A three-state model of the dipole moment μ_z of XeF⁺, bounded by hand

XeF⁺ has a bond of 1.88 Å, with z pointing from Xe to F. Take the Coulomb Hamiltonian Ĥ of 6 electrons (28 more are frozen) in 9 orbitals: 7σ² 4π⁴ of Hartree–Fock (RHF) in def2-TZVP (whose core potential replaces a further 28 electrons, not counted in the labels), and the span of their 6 most occupied MP2 natural virtuals. A is the dipole moment μ_z, Σqz over all charges q, about the centre of nuclear charge (in D).

Keep only the RHF determinant Φ and the normalized parts 7σ² → 8σ² of ĤΦ and 7σ → 8σ of AΦ. In that order, rounding defines a finite model. With rows separated by semicolons, the energy above Φ's, in 0.01 Eh, is
H = [0, 15, 0; 15, 94, 15; 0, 15, 58],
and A = −2.188 + 0.1B, with
B = [0, 0, 56; 0, 75, 56; 56, 56, 38].
Enclose ⟨B⟩ in the lowest eigenvector ψ of H, whose eigenvalue is E₀. Bounds are rounded outwards.

The bounds on s² and 2sΔ, and the second proof's energy U, are rounded up before they are used. Widths and the percentage come from the printed numbers.

Without its first row and column, H has Gershgorin discs that start at 94 − 15 = 79 and 58 − 15 = 43. By interlacing, its second eigenvalue is at least β = 43. The discs of B give −74 ≤ B ≤ 150. A trial vector with mean energy U and variance σ² is within an angle of ψ whose sine s obeys s² ≤ σ²/(σ² + (β − U)²). If B has mean b and variance Δ² in it, splitting ψ along and across it gives b − 2sΔ − s²(b + 74) ≤ ⟨B⟩ ≤ b + 2sΔ + s²(150 − b).

Φ itself has U = b = 0, σ² = 15² = 225 and Δ² = 56² = 3136. So s² ≤ 225/(225 + 43²) ≈ 0.109, 2sΔ ≤ 37.0, and ⟨B⟩ lies in [−46, 54].

First-order perturbation theory gives (1, −15/94, 0/58), and 20 times that rounds to v = (20, −3, 0). Then v·v = 409, Hv = (−45, 18, −45) and Bv = (0, −225, 952), so U = −954/409 ≈ −2.33252, σ² = 4374/409 − U² ≈ 5.2537, b = 675/409 ≈ 1.650 and Δ² = 956929/409 − b² ≈ 2337. So s² ≤ 5.2537/(5.2537 + 45.333²) ≈ 0.00255, 2sΔ ≤ 4.89, and ⟨B⟩ lies in [−4, 7].

Correcting each entry but the first by its residual over H_ii − U gives (20, −3 − 11/96.3, 45/60.3), and 5 times that rounds to v = (100, −16, 4). Then v·v = 10272, Hv = (−240, 56, −8) and Bv = (224, −976, 4856), so U = −24928/10272 ≈ −2.4267913, σ² = 60800/10272 − U² ≈ 0.029687, b = 57440/10272 ≈ 5.592 and Δ² = 24583488/10272 − b² ≈ 2362. So s² ≤ 0.029687/(0.029687 + 45.427²) ≈ 1.44×10⁻⁵, 2sΔ ≤ 0.369, and ⟨B⟩ lies in [5.22, 5.97].

Correcting each entry but the first by its residual over H_ii − U gives (100, −16 − 17.2/96.4, 4 − 1.7/60.4), and 5 times that rounds to v = (500, −81, 20). Then v·v = 256961, Hv = (−1215, 186, −55) and Bv = (1120, −4955, 24224), so U = −623666/256961 ≈ −2.427084266, σ² = 1513846/256961 − U² ≈ 0.00060735, b = 1445835/256961 ≈ 5.627 and Δ² = 612608601/256961 − b² ≈ 2352. So s² ≤ 0.00060735/(0.00060735 + 45.427²) ≈ 2.95×10⁻⁷, 2sΔ ≤ 0.0527, and ⟨B⟩ lies in [5.57, 5.68].

A second proof needs no gap. If H + λB − L is positive, its mean in ψ gives λ⟨B⟩ ≥ L − E₀ ≥ L − U, with U = −2.42708 from the last v. Each L is just under the lowest eigenvalue of H + λB, found numerically, at the best of 12 round λ of each sign. For λ = 0.001 and L = −2.4215 that matrix is [2.4215, 15, 0.056; 15, 96.4965, 15.056; 0.056, 15.056, 60.4595]. Eliminating from the last row up, exactly but shown rounded, leaves [2.421448, 14.986055; 14.986055, 92.747161], and finally 2.421448 − 14.986055²/92.747161 ≈ 7×10⁻⁶. All pivots are positive, so ⟨B⟩ ≥ (−2.4215 + 2.42708)/0.001 = 5.58.

For λ = −0.001 and L = −2.43278 that matrix is [2.43278, 15, −0.056; 15, 96.35778, 14.944; −0.056, 14.944, 60.39478]. Eliminating from the last row up, exactly but shown rounded, leaves [2.432728, 15.013857; 15.013857, 92.660058], and finally 2.432728 − 15.013857²/92.660058 ≈ 9×10⁻⁶. All pivots are positive, so ⟨B⟩ ≤ (−2.43278 + 2.42708)/(−0.001) = 5.7.

The two intervals are about equally wide. Together they put ⟨B⟩ in [5.58, 5.68], and this model's ⟨A⟩ in [−1.63, −1.62] D. Diagonalization (uncertified) gives E₀ = −2.42709, a second eigenvalue of 53.0 against β = 43, and ⟨B⟩ = 5.639, of whose size the width is 1.8%. With all ¹A₁ states of these orbitals, ⟨A⟩ would be −1.77; the bounds cover neither the truncation nor the rounding.